Relaxation rate of a facilitated spin chain with additive rates

In equilibrium the sites of an infinite chain independently hold 0 or 1, with probabilities 2/3 and 1/3. Site i is redrawn at a rate equal to the number of the sets {i − 1} and {i + 2, i + 3} that hold only 1's. Bound the generator's gap Δ.

All bounds are rounded outwards (lower ones down, upper ones up). The percentage width comes from the printed bounds.

Minus the generator is H = Σhᵢ, where hᵢ = g(1 − average over site i), and the rate g depends on the context, which is written with a dot for that site. A site with 111 on its right is always mobile, so that string can spread to free any site, and only constants are invariant.

On 2 free sites (in parentheses) between fixed ones, the nonzero blocks of H are
0(00,01)011 (and 5 more with this spectrum): [[1,−1], [−2,2]]/3, eigenvalues 0, 1
0(00,01,10,11)110 (and 5 more with this spectrum): [[1,0,−1,0], [0,1,0,−1], [−2,0,3,−1], [0,−2,−2,4]]/3, characteristic polynomial x(x − 1)(3x² − 6x + 1), eigenvalues 0, (3 − √6)/3, 1, (3 + √6)/3
0(00,01,10,11)111 (and 1 more with this spectrum): [[2,−1,−1,0], [−2,3,0,−1], [−2,0,4,−2], [0,−2,−4,6]]/3, characteristic polynomial x(x − 1)(3x² − 12x + 10), eigenvalues 0, 1, (6 − √6)/3, (6 + √6)/3
0(10,11)011: [[2,−2], [−4,4]]/3, eigenvalues 0, 2
1(00,01,10,11)110: [[2,0,−2,0], [0,2,0,−2], [−4,0,5,−1], [0,−4,−2,6]]/3, characteristic polynomial x(x − 2)(3x² − 9x + 2), eigenvalues 0, (9 − √57)/6, 2, (9 + √57)/6
1(00,01,10,11)111: [[3,−1,−2,0], [−2,4,0,−2], [−4,0,6,−2], [0,−4,−4,8]]/3, characteristic polynomial x(x − 2)(3x² − 15x + 14), eigenvalues 0, (15 − √57)/6, 2, (15 + √57)/6

On 3 free sites, the slowest blocks of H are
0(000,001,010,011,100,101,110,111)110 (and 2 more with this spectrum): [[1,0,−1,0,0,0,0,0], [0,2,0,−1,0,−1,0,0], [−2,0,3,−1,0,0,0,0], [0,−2,−2,5,0,0,0,−1], [0,0,0,0,2,0,−2,0], [0,−2,0,0,0,4,0,−2], [0,0,0,0,−4,0,5,−1], [0,0,0,−2,0,−4,−2,8]]/3, characteristic polynomial x(729x⁷ − 7290x⁶ + 28188x⁵ − 53568x⁴ + 52029x³ − 23922x² + 4006x − 180), eigenvalues 0, 0.0701, 0.204, 1.03, 1.16, …
1(000,001,010,011,100,101,110,111)000 (and 2 more with this spectrum): [[1,0,0,0,−1,0,0,0], [0,1,0,0,0,−1,0,0], [0,0,2,−1,0,0,−1,0], [0,0,−2,3,0,0,0,−1], [−2,0,0,0,3,0,−1,0], [0,−2,0,0,0,3,0,−1], [0,0,−2,0,−2,0,5,−1], [0,0,0,−2,0,−2,−2,6]]/3, characteristic polynomial x(x − 1)²(3x² − 6x + 1)(9x³ − 36x² + 33x − 2), eigenvalues 0, 0.0652, (3 − √6)/3, 1 (×2), 1.29, …

Upper bounds. A test function Σₓe^(ikx)uₓ gives Δ ≤ f/S, its Dirichlet form over its variance, per site. Below, [w] is 1 where the string w occurs and 0 elsewhere. For u = [000000] at k = 0, f sums probability × rate × |change|² over one direction of each move that contributes: 00000(1→0)011 64/19683 × 2/3 × 4; 00000(1→0)111 32/19683 × 2/3 × 1; 10000(1→0)011 32/19683 × 2/3 × 1; 1(1→0)00000 32/2187 × 2/3 × 1. S is the Fourier sum of the covariances at all distances, and both come from unrounded values. The best few distinct bounds from each length of string, with k the best multiple of π/2 or π/3 for each u:
u | mean | covariance at distance 0, 1, … | k | S | f | Δ ≤
[0] | 2/3 | 2/9 | 0 | 2/9 | 8/81 | 4/9
[00] | 4/9 | 20/81, 8/81 | 0 | 4/9 | 76/729 | 19/81
[01] | 2/9 | 14/81, −4/81 | π | 22/81 | 44/729 | 2/9
[000] | 8/27 | 152/729, 80/729, 32/729 | 0 | 376/729 | 152/2187 | 19/141
[001] | 4/27 | 92/729, −16/729, −16/729 | π | 92/729 | 92/2187 | 1/3
[0000] | 16/81 | 1040/6561, 608/6561, 320/6561, 128/6561 | 0 | 3152/6561 | 304/6561 | 19/197
[00000] | 32/243 | 0.114, 0.0704, 0.0412, 0.0217, … | 0 | 7840/19683 | 608/19683 | 19/245
[000000] | 64/729 | 0.0801, 0.0508, 0.0313, 0.0183, … | 0 | 0.308 | 0.0206 | 0.0669
Optimizing u on 2, 3, 7, 9 sites (2, 4, 64, 256 parameters, 0.4 s) gives Δ ≤ 2/9, 0.124, 0.0338, 0.0267 at k = 0.

Lower bounds. Let εₘ be the least nonzero level of m consecutive terms with the worst fixed boundary. Terms more than 3 apart commute, so their products are ≥ 0, and ‖h‖ ≤ 2. Squaring the block and adding its translates, as Knabe did, then gives Δ ≥ (mεₘ − 3² × 2)/(m − 3), which no length below makes positive. More flexibly, a semidefinite program makes Σᵢⱼhᵢhⱼ/(m − |i − j|) − γΣhᵢ/m + Y⊗1 − 1⊗Y ≥ 0 on the block, where Y acts on the excited states of m − 1 terms, within each class of strings that they connect. Over all translates Y cancels and only distant products are missing, so H² ≥ γH and Δ ≥ γ.
m | largest matrix | εₘ ≥ | that boundary | unknowns in Y | γ | seconds
4 | 16 | 0.0287 | 0…000 | 351 | fails (≈ −0.32) | 0.09
5 | 32 | 0.0262 | 1…000 | 1775 | fails (≈ −0.040) | 2
6 | 64 | 0.0202 | 1…000 | 7631 | 0.000634 | 72
7 | 128 | 0.0168 | 1…000 | – | not run | 0.1
8 | 256 | 0.0145 | 1…000 | – | not run | 0.7

What mattered at m = 6. Each version of that inequality is limited by a worst block state (uncertified), whose products at distance 0, 1, … add up to about the best γ, in units of its energy. With Y = 0 it has 4, 32, 26, 8, 21, 9% of its energy on successive terms, whereas Y forces equal shares.
version | % of its energy in the leading contexts | products by distance | γ
Y = 0 | 0·011: 53, 1·111: 17, 0·111: 16, 1·011: 11, the rest: 3 | 1.283, 0.116, −0.585, −1.752, 0.025, 0.020 | none
no products beyond distance 3 | 0·011: 27, 1·100: 23, 0·111: 13, 1·110: 12, the rest: 25 | 1.062, −0.339, −0.390, −0.496 | none
full | 0·011: 31, 1·000: 27, 1·100: 14, 0·111: 9, the rest: 19 | 1.0473, −0.3808, −0.2466, −0.4637, 0.0284, 0.0160 | 0.000634

So 0.000634 ≤ Δ ≤ 0.0267, a width of 98% of the upper bound.